Ising model on the double hcp lattice, with J₁, J₁′, J₁″, J₂ and J₄

The infinite double hcp lattice has sites (0,0,0), (0,0,2) of type A and (0,1,−1), (1,0,1) of type B, repeated with periods (1,1,0), (−1,2,0) and (0,0,4), with metric R² = x² + xy + y² + 2z². Each site has a spin σ = ±1, and H = Σ J σᵢσⱼ, counting each pair once, with couplings labelled by symmetry class.

class | R² | example | pairs per site
1 | 3 | (0,0,0) to (1,0,1), A–B | 3
1′ | 3 | (0,0,0) to (1,1,0), A–A | 3/2
1″ | 3 | (1,0,1) to (0,2,1), B–B | 3/2
2 | 6 | (0,0,0) to (0,2,1), A–B | 3
4 | 9 | (0,0,0) to (2,1,1), A–B | 6

Bound the ground-state energy per site, E₀, for (J₁, J₁′, J₁″, J₂, J₄) = (3, 2, −1, 1, −1), (20, −9, −5, −8, −3), (5, 3, −1, −2, −1) and (8, −7, −4, 4, −5).

With spatial averages C = ⟨σᵢσⱼ⟩, the energy per site is E = 3J₁C₁ + (3/2)J₁′C₁′ + (3/2)J₁″C₁″ + 3J₂C₂ + 6J₄C₄. An inequality that holds in every state of a small cluster can be averaged over all the cluster's symmetry images. That makes it a linear constraint on these moments in any configuration, periodic or not. Below, a, b, c, … are the values on a cluster's sites, in order, and brackets give the classes of their pairs. Each step adds a constraint that the last optimum violates, and minimizes E again. The steps were picked from a wider search, with the final certificate known.

For (3, 2, −1, 1, −1), E = 9C₁ + 3C₁′ − (3/2)C₁″ + 3C₂ − 6C₄. Term by term, E ≥ −45/2 at the moments (C₁, C₁′, C₁″, C₂, C₄) = (−1, −1, 1, −1, 1).
On the equilateral triangle a (0,0,0), b (1,1,0), c (1,0,1) [ac, bc in class 1; ab in 1′], ⟨(a+b+c)²⟩ = 3 + 4C₁ + 2C₁′ ≥ 1, as the sum is odd, so L₁ = 1 + 2C₁ + C₁′ ≥ 0. It was −2 at the last optimum; now linear programming gives E ≥ −33/2 at (−1, 1, 1, −1, 1).
On the triangle a (0,0,0), b (1,0,1), c (2,1,1) [ab in 1; bc in 1″; ac in 4], (a+b−c)² ≥ 1 gives L₂ = 1 + C₁ − C₁″ − C₄ ≥ 0. It was −2; now E ≥ −27/2 at (−1, 1, −1, −1, 1).
On (0,0,0), (1,0,1), (0,2,1) [ab in 1; bc in 1″; ac in 2], (a+b+c)² ≥ 1 gives L₃ = 1 + C₁ + C₁″ + C₂ ≥ 0. It was −2; now E ≥ −12 at (0, −1, 0, −1, 1).
On (0,0,0), (−1,2,0), (2,1,1) [ab in 1′; ac, bc in 4], (a+b−c)² ≥ 1 gives L₄ = 1 + C₁′ − 2C₄ ≥ 0. It was −2; now E ≥ −19/2 at (−1/3, −1/3, 1/3, −1, 1/3).
On (0,0,0), (2,1,1), (0,2,1) [bc in 1″; ac in 2; ab in 4], (a−b+c)² ≥ 1 gives L₅ = 1 − C₁″ + C₂ − C₄ ≥ 0. It was −2/3; now E ≥ −9 at (−1/2, 0, 0, −1/2, 1/2).
On a (0,0,0), b (−1,2,0), c (1,0,1), d (2,1,1), e (0,2,1) [ac, be in 1; ab in 1′; cd, ce, de in 1″; ae, bc in 2; ad, bd in 4], ⟨(a+b+c−d+e)²⟩ = 5 + 4C₁ + 2C₁′ − 2C₁″ + 4C₂ − 4C₄ ≥ 1, so L₆ = 2 + 2C₁ + C₁′ − C₁″ + 2C₂ − 2C₄ ≥ 0. It was −1; now E ≥ −17/2 at (−2/3, 1/3, −1/3, 0, 2/3).
On (0,0,0), (0,−1,1), (1,0,1) [ab, ac in 1; bc in 1″], (a+b+c)² ≥ 1 gives L₇ = 1 + 2C₁ + C₁″ ≥ 0. It was −2/3; now E ≥ −15/2 at (−1/2, 0, 0, 0, 1/2).
On a (0,0,0), b (−2,1,0), c (1,1,0), d (1,0,1), e (0,2,1) [ad, cd, ce in 1; ab, ac in 1′; de in 1″; ae in 2; bd, be in 4; bc in a further class 4′, with R² = 9], ⟨(a−b+c+d+e)²⟩ = 5 + 6C₁ + 2C₁″ + 2C₂ − 4C₄ − 2C₄′ ≥ 1, so 2 + 3C₁ + C₁″ + C₂ − 2C₄ − C₄′ ≥ 0. On a (2,−1,0), b (0,0,0), c (3,0,0), d (1,0,1), e (0,2,1) [ad, bd in 1; ab, ac in 1′; de in 1″; be, cd in 2; ae, ce in 4; bc in 4′], ⟨(a+b+c+d−e)²⟩ = 5 + 4C₁ + 4C₁′ − 2C₁″ − 4C₄ + 2C₄′ ≥ 1, so 2 + 2C₁ + 2C₁′ − C₁″ − 2C₄ + C₄′ ≥ 0. Adding these two cancels C₄′ and leaves L₈ = 4 + 5C₁ + 2C₁′ + C₂ − 4C₄ ≥ 0. It was −1/2; now E ≥ −43/6 at (−5/9, 1/9, 1/9, −1/9, 1/3).
The certificate is E + 43/6 = (1/2)L₁ + L₂ + (7/6)L₆ + (2/3)L₇ + (2/3)L₈, in which no term is negative. From above, a search of periodic cells suggests σ = −1 only where x + y + 3z ≡ 0, 1, 2 mod 6 (24-site cell). Per cell 56 of 72, 16 of 36, 16 of 36, 40 of 72 and 48 of 144 pairs are antiparallel, which matches the optimum, so E₀ = −43/6.
Relative to the ordering energy (a uniformly random configuration’s energy minus this one’s), 43/6, the gap went 214%, 130%, 88%, 67%, 33%, 26%, 19%, 4.7%, 0, and dropping one constraint reopens it to 12% (L₁), 19% (L₂), 13% (L₆), 4.7% (L₇) or 4.7% (L₈). For general couplings the multipliers are (J₁ + 2J₁′ − J₁″ − J₂ + 6J₄)/2 on L₁, J₁ − J₁′ − J₁″ − J₂ on L₂, (J₁ − J₁′ − J₁″ + 11J₂ + 6J₄)/6 on L₆, (7J₁ − 7J₁′ + 2J₁″ + 5J₂ + 6J₄)/6 on L₇ and (J₁′ + J₁″ − J₁ − 2J₂ − 6J₄)/3 on L₈. Varying J₄ alone, the proof holds for −7/6 ≤ J₄ ≤ −2/3. Above −2/3 the structure is beaten by σ = −1 on type A and σ = +1 on type B, with moments (−1, 1, 1, −1, −1).

For (20, −9, −5, −8, −3), E = 60C₁ − (27/2)C₁′ − (15/2)C₁″ − 24C₂ − 18C₄. With L₁ to L₈, E ≥ −87 at (−1, 1, 1, 1, −1).
On (0,0,0), (1,1,0), (0,2,1) [bc in 1; ab in 1′; ac in 2], (b+c−a)² ≥ 1 gives L₉ = 1 + C₁ − C₁′ − C₂ ≥ 0. It was −2; now E ≥ −51 at (−1/2, 0, 0, 1/2, 1/2).
On a (2,−1,0), b (0,0,0), c (1,0,1), d (2,1,1), e (0,2,1) [ac, bc in 1; ab in 1′; cd, ce, de in 1″; ad, be in 2; ae, bd in 4], ⟨(a+b+c−d−e)²⟩ = 5 + 4C₁ + 2C₁′ − 2C₁″ − 4C₂ − 4C₄ ≥ 1, so L₁₀ = 2 + 2C₁ + C₁′ − C₁″ − 2C₂ − 2C₄ ≥ 0. It was −1; now E ≥ −243/5 at (−3/5, 1/5, 1/5, 1/5, 1/5).
On a (2,−1,0), b (0,0,0), c (3,0,0), d (−1,2,0), e (2,2,0), f (0,3,0), g (1,0,1), k (2,1,1), l (0,2,1), add these lines, whose means follow the arrows:
  3(ag + bg + ck + dl + ek + fl) → 18C₁
  2(ab + ce + df) − 2(ac + bd + ef) → 0, in class 1′
  −2(gk + gl + kl) → −6C₁″
  −2(ak + bl + cg + dg + el + fk) → −12C₂
  −(al + bk + cl + dk + eg + fg) → −6C₄
Over 2⁹ states the least sum is −14, so L₁₁ = 7 + 9C₁ − 3C₁″ − 6C₂ − 3C₄ ≥ 0. It was −4/5; now E ≥ −95/2 at (−1/2, 1/3, 0, 1/6, 1/2).
On (0,0,0), (1,1,0), (0,−1,1) [ac in 1; ab in 1′; bc in 4], (a−b+c)² ≥ 1 gives L₁₂ = 1 + C₁ − C₁′ − C₄ ≥ 0. It was −1/3; now E ≥ −47 at (−2/3, 1/3, 1/3, 0, 0).
The certificate is E + 47 = (21/2)L₂ + 9L₇ + 12L₉ + 2L₁₁ + (3/2)L₁₂. Take σ = −1 only where x − y ≡ 0, 2, 4, 5, 7, 9 mod 12 (16-site cell). Per cell 40 of 48, 8 of 24, 8 of 24, 24 of 48 and 48 of 96 pairs are antiparallel, which matches the optimum, so E₀ = −47.
Relative to the ordering energy, 47, the gap went 85%, 8.5%, 3.4%, 1.1%, 0, and dropping one constraint reopens it to 1.4% (L₂), 17% (L₉), 3.4% (L₁₁) or 1.1% (L₁₂). Dropping just L₇ costs nothing. The simpler choice of σ = −1 on type A and σ = +1 on type B has moments (−1, 1, 1, −1, −1), so the certificate's nonzero term is L₁₁ = 4, and it lies 2·4 = 8 above the lower bound.

For (5, 3, −1, −2, −1), E = 15C₁ + (9/2)C₁′ − (3/2)C₁″ − 6C₂ − 6C₄. With L₁ to L₁₂, E ≥ −32/3 at (−5/9, 1/9, 1/9, 1/9, 1/3).
On (2,0,−1), (0,0,0), (1,0,1) [bc in 1; ab in 2; ac in a further class 4″, with R² = 9], (b+c−a)² ≥ 1 gives 1 + C₁ − C₂ − C₄″ ≥ 0. On a (0,0,0), b (0,3,0), c (1,0,1), d (−1,1,1), e (0,2,1) [ac, ad, be in 1; cd, ce, de in 1″; ae in 2; bc, bd in 4; ab in 4′], ⟨(a−b+c+d−e)²⟩ = 5 + 6C₁ − 2C₁″ − 2C₂ − 4C₄ − 2C₄′ ≥ 1, so 2 + 3C₁ − C₁″ − C₂ − 2C₄ − C₄′ ≥ 0. On a (1,2,−1), b (0,0,0), c (3,0,0), d (1,1,0), e (0,2,1) [ad, de in 1; bd, cd in 1′; ac, be in 2; ab, ce in 4; bc in 4′; ae in 4″], ⟨(a−b−c+d+e)²⟩ = 5 + 4C₁ − 4C₁′ − 4C₂ − 4C₄ + 2C₄′ + 2C₄″ ≥ 1, so 2 + 2C₁ − 2C₁′ − 2C₂ − 2C₄ + C₄′ + C₄″ ≥ 0. Adding these three cancels C₄′ and C₄″ and leaves L₁₃ = 5 + 6C₁ − 2C₁′ − C₁″ − 4C₂ − 4C₄ ≥ 0. It was −4/9; now E ≥ −21/2 at (−1/2, 0, 0, 1/3, 1/6).
The certificate is E + 21/2 = 3L₁ + (9/8)L₇ + (9/4)L₁₀ + (3/8)L₁₃. Take σ = −1 only where 4x − y ≡ 0, 1, 2, 3, 7, 9, 10, 11, 16, 17, 18, 20 mod 24 (32-site cell). Per cell 72 of 96, 24 of 48, 24 of 48, 40 of 96 and 64 of 192 pairs are antiparallel, and the moments are (−1/2, 0, 0, 1/6, 1/3), so E₀ = −21/2.
Relative to the ordering energy, 21/2, the gap went 1.6%, 0, and dropping one constraint reopens it to 30% (L₁), 8.6% (L₇), 17% (L₁₀) or 1.6% (L₁₃). The simpler choice of σ = −1 only where x + y ≡ 0 mod 2 (8-site cell) has moments (−1/3, −1/3, −1/3, 1, −1/3), so the certificate's nonzero term is L₁₃ = 4/3, and it lies (3/8)·(4/3) = 1/2 above the lower bound.

For (8, −7, −4, 4, −5), E = 24C₁ − (21/2)C₁′ − 6C₁″ + 12C₂ − 30C₄. With L₁ to L₁₃, E ≥ −59/2 at (0, 1/3, −1/3, −2/3, 2/3).
On (0,0,0), (−2,1,0), (0,2,1) [ab in 1′; ac in 2; bc in 4], (a−b+c)² ≥ 1 gives L₁₄ = 1 − C₁′ + C₂ − C₄ ≥ 0. It was −2/3; now E ≥ −57/2 at (−1/5, 1/5, 1/5, −1/5, 3/5).
On a (2,0,−1), b (0,1,−1), c (1,2,−1), d (2,−1,0), e (0,0,0), f (3,0,0), g (−1,2,0), k (2,2,0), l (0,3,0), m (1,0,1), o (2,1,1), p (0,2,1), add:
  ad + af + be + bg + ck + cl + dm + em + fo + gp + ko + lp → 12C₁
  de + df + eg + fk + gl + kl → 6C₁′
  −2(ab + ac + bc + mo + mp + op) → −12C₁″
  ae + ak + bd + bl + cf + cg + do + ep + fm + gm + kp + lo → 12C₂
  −2(ag + al + bf + bk + cd + ce + dp + eo + fp + go + km + lm) → −24C₄
Over 2¹² states the least sum is −18, so L₁₅ = 3 + 2C₁ + C₁′ − 2C₁″ + 2C₂ − 4C₄ ≥ 0. It was −2/5; now E ≥ −393/14 at (−2/7, 1/7, −1/7, −2/7, 4/7).
On (−2,1,0), (1,0,1), (0,2,1) [bc in 1″; ab, ac in 4], (b+c−a)² ≥ 1 gives L₁₆ = 1 + C₁″ − 2C₄ ≥ 0. It was −2/7; now E ≥ −279/10 at (−3/10, 1/5, 0, −3/10, 1/2).
On a (0,0,0), b (−2,1,0), c (−1,2,0), d (1,0,1), e (0,2,1) [ad, ce in 1; ab, ac, bc in 1′; de in 1″; ae, cd in 2; bd, be in 4], ⟨(a−b+c+d+e)²⟩ = 5 + 4C₁ − 2C₁′ + 2C₁″ + 4C₂ − 4C₄ ≥ 1, so L₁₇ = 2 + 2C₁ − C₁′ + C₁″ + 2C₂ − 2C₄ ≥ 0. It was −2/5; now E ≥ −55/2 at (−1/3, 1/3, 1/3, −1/3, 1/3).
The certificate is E + 55/2 = 3L₂ + L₅ + 10L₁₂ + (5/2)L₁₅ + 3L₁₇. Take σ = −1 only where x − y ≡ 0, 1 mod 4 (16-site cell). Per cell 32 of 48, 8 of 24, 8 of 24, 32 of 48 and 32 of 96 pairs are antiparallel, which matches the optimum, so E₀ = −55/2.
Relative to the ordering energy, 55/2, the gap went 7.3%, 3.6%, 2.1%, 1.5%, 0, and dropping one constraint reopens it to 6.8% (L₁₂), 3.6% (L₁₅) or 1.5% (L₁₇). Dropping just L₂ or L₅ costs nothing. As C₁′ = 1/3 − (2/3)L₅ − (2/3)L₁₂ + (1/3)L₁₅, any configuration within ε of E₀ has 1/3 − (2/3)ε ≤ C₁′ ≤ 1/3 + (2/15)ε.

The searches whose results were kept took 2 s.